A few dressed operators in place of all of T1 and T2: 10 electrons in 7 orbitals of chlorocarbene with its C–Cl bond stretched to 2.35 Å

Chlorocarbene (CHCl, SMILES [CH]Cl), with its C–Cl bond stretched from 1.64 to 2.35 Å. It lies in the xy plane. We keep 10 electrons in 7 atom-centred combinations of RHF/6-31G orbitals, and freeze the other 14. They are 1 = s(Cl), 2 = p(C→Cl), 3 = p(Cl→C), 4 = pz(Cl), 5 = p(Cl), 6 = sp(C), 7 = pz(C).

H = Σ h_pq E_pq + ½ Σ (pq|rs)(E_pq E_rs − δ_qr E_ps), where E_pq = a_p†a_q + b_p†b_q, and a and b annihilate up and down electrons. Our bounds are for this finite model, defined by these rounded integrals, with h_pq = h_qp, (pq|rs) = (qp|rs) = (rs|pq) and all others zero. Repulsion integrals under 3 were replaced by their mean field. All energies are in millihartree.
h11 = −4618, h22 = −3128, h33 = −4144, h44 = −3973, h55 = −3978, h66 = −3163, h77 = −2925, h12 = −54, h13 = −264, h15 = −16, h23 = −102, h25 = −7, h26 = −293, h35 = −13, h36 = −1, h47 = 2, h56 = −18
(11|11) = 592, (11|22) = 226, (11|33) = 519, (11|44) = 522, (11|55) = 523, (11|66) = 199, (11|77) = 202, (22|22) = 628, (22|33) = 282, (22|44) = 234, (22|55) = 234, (22|66) = 560, (22|77) = 552, (33|33) = 556, (33|44) = 474, (33|55) = 475, (33|66) = 240, (33|77) = 244, (44|44) = 521, (44|55) = 464, (44|66) = 207, (44|77) = 211, (55|55) = 523, (55|66) = 208, (55|77) = 209, (66|66) = 669, (66|77) = 564, (77|77) = 609
(13|13) = 100, (14|14) = 110, (15|15) = 111, (23|23) = 6, (26|26) = 87, (27|27) = 35, (34|34) = 33, (35|35) = 33, (45|45) = 29, (67|67) = 94
(11|12) = 7, (11|13) = −28, (11|23) = −7, (11|26) = 29, (11|36) = −12, (11|47) = −5, (22|12) = −16, (22|13) = 47, (22|16) = −7, (22|23) = −6, (22|26) = 33, (22|36) = 6, (22|47) = −4, (33|12) = 4, (33|13) = 44, (33|23) = 4, (33|26) = 41, (33|36) = −9, (44|12) = 4, (44|13) = 14, (44|26) = 30, (44|36) = −9, (44|47) = −3, (55|12) = 4, (55|13) = 14, (55|26) = 30, (55|35) = 3, (55|36) = −9, (55|47) = −3, (66|12) = −15, (66|13) = 36, (66|15) = 8, (66|16) = −6, (66|23) = −12, (66|25) = 4, (66|26) = −7, (66|35) = 6, (66|36) = 5, (66|47) = −6, (77|12) = −15, (77|13) = 36, (77|16) = −6, (77|23) = −10, (77|26) = 11, (77|36) = 5, (77|47) = −7
(12|13) = −7, (13|16) = −5, (13|23) = 9, (13|26) = 10, (14|17) = −3, (14|27) = 5, (14|34) = 18, (14|37) = 3, (14|67) = 6, (15|35) = 18, (16|26) = −3, (23|26) = 8, (26|36) = −5, (27|34) = 4, (27|67) = 14, (34|67) = 5

Can we bound the energy E of the lowest singlet to within 0.3 with a few well-chosen sums of cubic operators? The variational 2-RDM (two-electron reduced density matrix) lower bound, or bootstrap, is a semidefinite program. Its unknowns are the one- and two-body moments (expectation values), and it minimizes ⟨H⟩ under conditions that the true state meets. The moments that it finds, the minimizer, need not be those of any state. They can be taken real, and averaged over spin rotations and the changes of orbitals' signs that leave H unchanged. We start with the sum rules ⟨N⟩ = 10, ⟨E_pq N⟩ = 10⟨E_pq⟩ and ⟨S²⟩ = 0, and with ⟨O†O⟩ ≥ 0 for every O that removes two electrons (the P condition), adds two (Q) or moves one (G). The three-index conditions T1 and T2 are large, so we impose them only on a few chosen operators, such as eigenvectors of their matrices at the current minimizer. Each can give a separate inequality, or a row of a small matrix, which covers their combinations too. At each step we try further conditions, shortlist them by their results, and from that list keep the cheapest that meets the target, or else the cheapest that gains at least three quarters as much as the best.

For orbital 1, say, α1 = a1†a1, β1 = b1†b1, α1′ = 1 − α1, n1 = E11, m1 = 2 − n1, q1 = n1 − 1, S1 is its spin, and z1 and s1 project on zero and single occupation. A configuration lists the number of electrons in each orbital. The upper bound comes from a trial state, here the lowest singlet eigenvector, at −22689.411. Its main configurations, with their weights rounded down, are 2112220 56.6%, 2022220 26.4%, 2021221 7.0%, 2202220 3.5%, 2112202 1.9%, 2111221 1.8%. Numbers are computed in floating point unless they are called proved. Proved bounds are rounded outwards. Unproved energies and gains can be off by 1 in their last digit, as we round them so that they add up. Working uses the printed numbers, an expectation value given without working uses the unrounded moments, and a 0 may be a small number rounded.

Step 1. P, Q and G give −22692.270, which leaves a gap of 2.859. We show a few of the moments, rounded, in units of 10⁻⁴. We mostly pick ones that differ a lot from the trial state's, or that a test below depends on.
moment | meaning | trial state | minimizer
m6 | holes in sp(C) | 759 | 904
n7 | electrons in pz(C) | 1532 | 1817
m6n7 | holes in sp(C) times electrons in pz(C) | 1223 | 1612
S4·S6 | spin correlation of pz(Cl) and sp(C) | −2 | −35
E26² | a pair from sp(C) to p(C→Cl) | −874 | −1146
E76² | a pair from sp(C) to pz(C) | −3191 | −3313
E32m6 | an electron from p(C→Cl) to p(Cl→C), times holes in sp(C) | 495 | 248
Against the trial state, the minimizer changes the terms of H that move no electrons by +1.76. Among the others, it saves most on moving a pair from sp(C) to p(C→Cl) (−2.36), then a pair from sp(C) to pz(C) (−1.15), then an electron from sp(C) to p(Cl→C) (−0.81).

Erdahl's T1 condition is ⟨O†O + OO†⟩ ≥ 0 for any sum O of products of three annihilators. The three-body terms cancel. T2 is like T1, but for products of a creator followed by two annihilators.
We count one eigenvector for each spin multiplet, and mark the quartets with a star. T1's lowest eigenvalues are −159, −114, −97, −72, −65, −53, −35, −20. T2's lowest eigenvalues are −215, −182, −158*, −155, −152, −151, −141, −130. The lowest eigenvector of T2 begins 0.37 a2†b7a7 + 0.30 a7†a7b6 + 0.29 a3†b6a3 + 0.27 b7†b7b6 − 0.27 a3†b7a7. These terms carry 46% of its weight, and on their own give ⟨O†O + OO†⟩ = 567, so the small terms are what makes it negative.

To find the numbered tests, we scan thousands of simple three-index inequalities at the minimizer, and pick a few that it breaks, favouring short ones with a large estimated gain.

(1) This tests the amplitude for moving an electron from p(C→Cl) to p(Cl→C) with the T1 operators u = a2b6a7, v = a3b6a7 and w = a6b6a7, writing (u,v) for ⟨u†v + vu†⟩.
(u,u) = ⟨α2β6α7 + α2′β6′α7′⟩ = ⟨¼ m6 + ¼ n7 − ¼ q2m6 + ¼ q2n7 − ¼ m6n7 − ⅓ S2·S6 + ⅓ S2·S7 − ⅓ S6·S7⟩ = ¼(904) + ¼(1817) − ¼(15) + ¼(−870) − ¼(1612) − ⅓(20) + ⅓(−24) − ⅓(11) ≈ 38
(v,v) = ⟨α3β6α7 + α3′β6′α7′⟩ = ⟨¼ m6 + ¼ n7 − ¼ q3m6 + ¼ q3n7 − ¼ m6n7 − ⅓ S3·S6 + ⅓ S3·S7 − ⅓ S6·S7⟩ = ¼(904) + ¼(1817) − ¼(231) + ¼(961) − ¼(1612) − ⅓(−52) + ⅓(−33) − ⅓(11) ≈ 462
(w,w) = ⟨α6β6α7 + α6′β6′α7′⟩ = ⟨½ n7 + z6 − ½ m6n7⟩ = ½(1817) + 413 − ½(1612) = 515.5
(u,v) = ⟨−a3†a2β6′ + a3†a2α7⟩ = ⟨−⅓ E32m6 + ⅙ E32n7 + ⅙ E36E62 − ⅙ E72E37⟩ = −⅓(248) + ⅙(861) + ⅙(164) − ⅙(−488) = 169.5
(u,w) = ⟨−a2†a6β6′ + a2†a6α7⟩ = ⟨−½ E26m6 + ⅙ E26n7 − ⅙ E76E27⟩ = −½(11) + ⅙(311) − ⅙(−306) ≈ 97
(v,w) = ⟨−a3†a6β6′ + a3†a6α7⟩ = ⟨−½ E36m6 + ⅙ E36n7 − ⅙ E76E37⟩ = −½(142) + ⅙(97) − ⅙(48) ≈ −63
For O = 5u − 2v − w, (O,O) = 25(38) + 4(462) + 515.5 − 20(169.5) − 10(97) + 4(−63) = −1298.5, which is impossible. The trial state gives 310. Mixing in 1298.5/1608.5 ≈ 81% of the trial state would repair it, so alone it can close at most that much of the gap.

T2′ extends T2 by letting each of its two squares add its own single annihilators, on any of the same orbitals, to O. Three sets in braces give the orbitals for each of O's three factors. Eigenvectors halfway to the trial state are taken at the mean of its moments and the minimizer's.
A condition's cost is its number of Lagrange multipliers: one for an equation or inequality, and r(r + 1)/2 for each spin block with r rows, which makes 3724 for P, Q and G. Its gain is the rise in the bound when we add it and solve again.
condition | cost | gain
lowest T2 eigenvector | 1 | 0.322
(1) alone | 1 | 0.331
6 lowest T1 eigenvectors as separate inequalities | 6 | 0.898
6 lowest T2 eigenvectors as separate inequalities | 6 | 0.960
6 lowest T2 eigenvectors as one matrix | 16 | 1.015
T1 on {6}{7}{2,3,6} | 18 | 0.354
6 lowest T1 eigenvectors as one matrix | 21 | 1.026
6 lowest T1 eigenvectors halfway to the trial state as one matrix | 21 | 1.171
12 lowest T2 eigenvectors as one matrix | 51 | 1.363
12 lowest T1 eigenvectors as one matrix | 78 | 1.137
T2′ on the commutators [H, a_p] | 231 | 0.000
We keep the 6 lowest T1 eigenvectors halfway to the trial state as one matrix, and the gap falls to 1.688.

Step 2.
moment | meaning | trial state | minimizer
n7 | electrons in pz(C) | 1532 | 1714
S3·S7 | spin correlation of p(Cl→C) and pz(C) | −13 | −53
E26² | a pair from sp(C) to p(C→Cl) | −874 | −1061
E26E36 | electrons from sp(C) to p(C→Cl) and from sp(C) to p(Cl→C) | 793 | 987
E36E23 | electrons from sp(C) to p(Cl→C) and from p(Cl→C) to p(C→Cl) | −825 | −639

T1's lowest eigenvalues are −61, −30, −29, −23, −18, −7.4, −5.7, −0.7. T2's lowest eigenvalues are −80, −73, −72, −66, −63, −56*, −55, −54. The lowest eigenvector of T2 begins 0.42 a3†a7b6 − 0.36 a3†b7a6 + 0.31 a2†a7b6 + 0.27 a6†a7b6 + 0.25 b6†b7b6. These terms carry 54% of its weight, and on their own give ⟨O†O + OO†⟩ = 626.

(2) This tests the amplitude for moving two electrons from sp(C) to p(C→Cl) and p(Cl→C) with the T2 operators u = b6†a2a3, v = b6†a3a6 and w = b3†a3a6.
(u,u) = ⟨α2α3β6′ + α2′α3′β6⟩ = ⟨¼ − ¼ q2 − ¼ q3 + ¼ q2q3 + ¼ q2m6 + ¼ q3m6 + ⅓ S2·S3 + ⅓ S2·S6 + ⅓ S3·S6⟩ = 63
(v,v) = ⟨α3α6β6′ + α3′α6′β6⟩ = ⟨½ m6 − z6 + ⅔ S3·S6⟩ = 25
(w,w) = ⟨α3β3′α6 + α3′β3α6′⟩ = ⟨½ s3 + ⅔ S3·S6⟩ = 3047
(u,v) = ⟨a2†a6 − a2†a6α3 − a2†a6β6′⟩ = ⟨⅓ E26 − ½ E26m6 − ⅙ E26q3 + ⅙ E36E23⟩ = 29
(u,w) = ⟨a2†b3†b6a6⟩ = ⟨½ E26E36⟩ = 493
(v,w) = ⟨−b3†b6α3 + b3†b6α6′⟩ = ⟨−½ E36n3 + ½ E36m6⟩ = −72
For O = 6u − 4v − w, (O,O) = 36(63) + 16(25) + 3047 − 48(29) − 12(493) + 8(−72) = −2169, which is impossible. The trial state gives 150.

condition | cost | gain
lowest T1 eigenvector | 1 | 0.196
(2) alone | 1 | 0.350
6 lowest T1 eigenvectors as separate inequalities | 6 | 0.336
6 lowest T2 eigenvectors as separate inequalities | 6 | 0.478
12 lowest T2 eigenvectors as separate inequalities | 12 | 0.505
6 lowest T2 eigenvectors as one matrix | 16 | 0.578
6 lowest T2 eigenvectors halfway to the trial state as one matrix | 16 | 0.671
6 lowest T1 eigenvectors as one matrix | 21 | 0.410
T2 on {3,6}†{3}{2,6} | 46 | 0.379
6 lowest T1 eigenvectors in one matrix with those kept | 78 | 0.518
We keep the 12 lowest T2 eigenvectors as separate inequalities, and the gap falls to 1.183.

Step 3.
moment | meaning | trial state | minimizer
m4 | holes in pz(Cl) | 938 | 1028
n7 | electrons in pz(C) | 1532 | 1644
S4·S7 | spin correlation of pz(Cl) and pz(C) | −697 | −762
E26² | a pair from sp(C) to p(C→Cl) | −874 | −974
E76² | a pair from sp(C) to pz(C) | −3191 | −3236

T1's lowest eigenvalues are −26, −13, −12, −9.8, −6.7, −3.6, −0.8, −0.5. T2's lowest eigenvalues are −46, −35, −34, −27, −26, −25, −25*, −22. The lowest eigenvector of T2 begins 0.31 a6†b6a3 − 0.28 a7†a7b6 − 0.26 b7†b7b6 + 0.21 a3†b2a2 − 0.21 a3†a7b4. These terms carry 33% of its weight, and on their own give ⟨O†O + OO†⟩ = 369.

To search for good orbitals for a type of condition, we estimate the gains of many choices, solve with up to three of the most promising, and list the best. Other candidates may just take the orbitals of a numbered test. In all we solve with 11 conditions, and list 10.
condition | cost | gain
lowest T1 eigenvector | 1 | 0.052
6 lowest T1 eigenvectors as separate inequalities | 6 | 0.121
6 lowest T2 eigenvectors as separate inequalities | 6 | 0.108
6 lowest T1 eigenvectors as one matrix | 21 | 0.212
6 lowest T2 eigenvectors as one matrix | 21 | 0.180
6 lowest T2 eigenvectors halfway to the trial state as one matrix | 21 | 0.240
T2 on {3,6}†{3}{2,6} | 46 | 0.003
6 lowest T1 eigenvectors in one matrix with those kept | 78 | 0.305
6 lowest T2 eigenvectors in one matrix with those kept | 126 | 0.307
T2′ on the commutators [H, a_p] | 231 | 0.000
The last addition has cut the gain of T2 on {3,6}†{3}{2,6} from 0.379 to 0.003. We keep the 6 lowest T2 eigenvectors halfway to the trial state as one matrix, and the gap falls to 0.943.

Step 4.
moment | meaning | trial state | minimizer
m4 | holes in pz(Cl) | 938 | 1006
n7 | electrons in pz(C) | 1532 | 1644
S4·S7 | spin correlation of pz(Cl) and pz(C) | −697 | −746
E26² | a pair from sp(C) to p(C→Cl) | −874 | −961
E76² | a pair from sp(C) to pz(C) | −3191 | −3255
Against the trial state, the minimizer changes the terms of H that move no electrons by +0.52. Among the others, it saves most on moving a pair from sp(C) to p(C→Cl) (−0.76), then a pair from sp(C) to pz(C) (−0.60), then an electron from sp(C) to p(C→Cl) (−0.51).

T1's lowest eigenvalues are −14, −14, −8.6, −7.8, −2.4, −0.4, −0.4, −0.2. T2's lowest eigenvalues are −26, −24, −20, −18, −18, −16*, −15, −13. The lowest eigenvector of T2 begins 0.42 a7†b2a2 − 0.32 a6†b7a6 − 0.31 a4†b4a4 − 0.31 b6†b7b6 + 0.20 b4†b7b4. These terms carry 51% of its weight, and on their own give ⟨O†O + OO†⟩ = 3181.

condition | cost | gain
lowest T2 eigenvector | 1 | 0.047
6 lowest T1 eigenvectors as separate inequalities | 6 | 0.114
6 lowest T2 eigenvectors as separate inequalities | 6 | 0.120
5 lowest T1 eigenvectors halfway to the trial state as one matrix | 15 | 0.128
6 lowest T2 eigenvectors as one matrix | 16 | 0.145
6 lowest T1 eigenvectors as one matrix | 21 | 0.125
6 lowest T1 eigenvectors in one matrix with those kept | 78 | 0.190
6 lowest T2 eigenvectors in one matrix with those kept | 220 | 0.261
We keep the 6 lowest T2 eigenvectors in one matrix with those kept, and the gap falls to 0.682.

Step 5.
moment | meaning | trial state | minimizer
S2·S6 | spin correlation of p(C→Cl) and sp(C) | −14 | 0
S3·S6 | spin correlation of p(Cl→C) and sp(C) | −27 | −40
E26 | an electron from sp(C) to p(C→Cl) | 422 | 442
E26² | a pair from sp(C) to p(C→Cl) | −874 | −920
E76² | a pair from sp(C) to pz(C) | −3191 | −3219

T1's lowest eigenvalues are −14, −8.4, −5.0, −3.6, −0.3. T2's lowest eigenvalues are −15, −14*, −12, −8.9*, −8.5, −8.1, −7.5, −5.1. The lowest eigenvector of T2 begins 0.61 a6†b6a2 − 0.47 a6†b6a6 + 0.33 b6†b6b2 − 0.28 a6†a6b2 + 0.20 a3†b6a3. These terms carry 82% of its weight, and on their own give ⟨O†O + OO†⟩ = 1105.

(3) This tests the amplitude for moving two electrons from sp(C) to p(C→Cl) and p(Cl→C) with the T2 operators u = b6†a3a6, v = b6†a2a3 and w = b3†a3a6.
(u,u) = ⟨α3α6β6′ + α3′α6′β6⟩ = ⟨½ m6 − z6 + ⅔ S3·S6⟩ = 2
(v,v) = ⟨α2α3β6′ + α2′α3′β6⟩ = ⟨¼ − ¼ q2 − ¼ q3 + ¼ q2q3 + ¼ q2m6 + ¼ q3m6 + ⅓ S2·S3 + ⅓ S2·S6 + ⅓ S3·S6⟩ = 71
(w,w) = ⟨α3β3′α6 + α3′β3α6′⟩ = ⟨½ s3 + ⅔ S3·S6⟩ = 3031
(u,v) = ⟨a2†a6 − a2†a6α3 − a2†a6β6′⟩ = ⟨⅓ E26 − ½ E26m6 − ⅙ E26q3 + ⅙ E36E23⟩ = 4
(u,w) = ⟨−b3†b6α3 + b3†b6α6′⟩ = ⟨−½ E36n3 + ½ E36m6⟩ = −61
(v,w) = ⟨a2†b3†b6a6⟩ = ⟨½ E26E36⟩ = 416
For O = 10u − 6v + w, (O,O) = 100(2) + 36(71) + 3031 − 120(4) + 20(−61) − 12(416) = −905, which is impossible. The trial state gives 377. So alone it can close at most 905/1282 ≈ 71% of the gap.

condition | cost | gain
(3) alone | 1 | 0.058
5 lowest T1 eigenvectors as separate inequalities | 5 | 0.099
6 lowest T2 eigenvectors as separate inequalities | 6 | 0.118
6 lowest T2 eigenvectors as one matrix | 13 | 0.127
6 lowest T2 eigenvectors halfway to the trial state as one matrix | 13 | 0.177
5 lowest T1 eigenvectors as one matrix | 15 | 0.113
T2 on {6}†{2,3}{2,6} | 34 | 0.006
5 lowest T1 eigenvectors in one matrix with those kept | 66 | 0.143
6 lowest T2 eigenvectors in one matrix with those kept | 321 | 0.192
We keep the 6 lowest T2 eigenvectors halfway to the trial state as one matrix, and the gap falls to 0.505.

Step 6.
moment | meaning | trial state | minimizer
n7 | electrons in pz(C) | 1532 | 1556
S3·S7 | spin correlation of p(Cl→C) and pz(C) | −13 | −24
S4·S6 | spin correlation of pz(Cl) and sp(C) | −2 | −6
E36 | an electron from sp(C) to p(Cl→C) | 83 | 90
E72² | a pair from p(C→Cl) to pz(C) | 108 | 88

T1's lowest eigenvalues are −7.1, −4.5, −0.6, −0.3, −0.2. T2's lowest eigenvalues are −8.3, −6.6, −6.2*, −5.3, −5.2, −5.1, −4.9*, −4.8. The lowest eigenvector of T2 begins 0.59 a6†a7b6 − 0.32 a6†b7a6 + 0.30 a2†a7b6 + 0.27 b6†b7b6 + 0.22 a7†b7a7. These terms carry 66% of its weight, and on their own give ⟨O†O + OO†⟩ = 93.

condition | cost | gain
lowest T1 eigenvector | 1 | 0.019
5 lowest T1 eigenvectors as separate inequalities | 5 | 0.031
6 lowest T2 eigenvectors as separate inequalities | 6 | 0.099
5 lowest T1 eigenvectors as one matrix | 15 | 0.040
6 lowest T2 eigenvectors as one matrix | 16 | 0.103
12 lowest T2 eigenvectors as one matrix | 46 | 0.128
5 lowest T1 eigenvectors in one matrix with those kept | 66 | 0.040
T1 on {7}{2,3,6}{2,3,6,7} | 84 | 0.004
6 lowest T2 eigenvectors in one matrix with those kept | 463 | 0.183
We keep the 6 lowest T2 eigenvectors in one matrix with those kept, and the gap falls to 0.322.

We stop here, at our limit of six steps.

These six additions cost 750, and fall short of the target. Leaving out each addition in turn would lose 0.000, 0.000, 0.000, 0.000, 0.000 and 0.183. For comparison, P, Q and G would leave 0.828 with all of T1 at a cost of 6958, or 0.025 with all of T2′ at a cost of 74781.

For the conditions that we kept, the Lagrange multipliers write H as a constant plus terms with nonnegative expectation values (a sum-of-squares certificate, too long to print). Rounding them and the trial state, checking in exact arithmetic and rounding the result outwards proves −22689.733 ≤ E ≤ −22689.410.
Evaluating the certificate in the trial state shows where the remaining gap is, rounded so as to add up: 0.113 in Q, 0.092 in G and 0.117 in step 6's addition. The other conditions have under 0.001 each.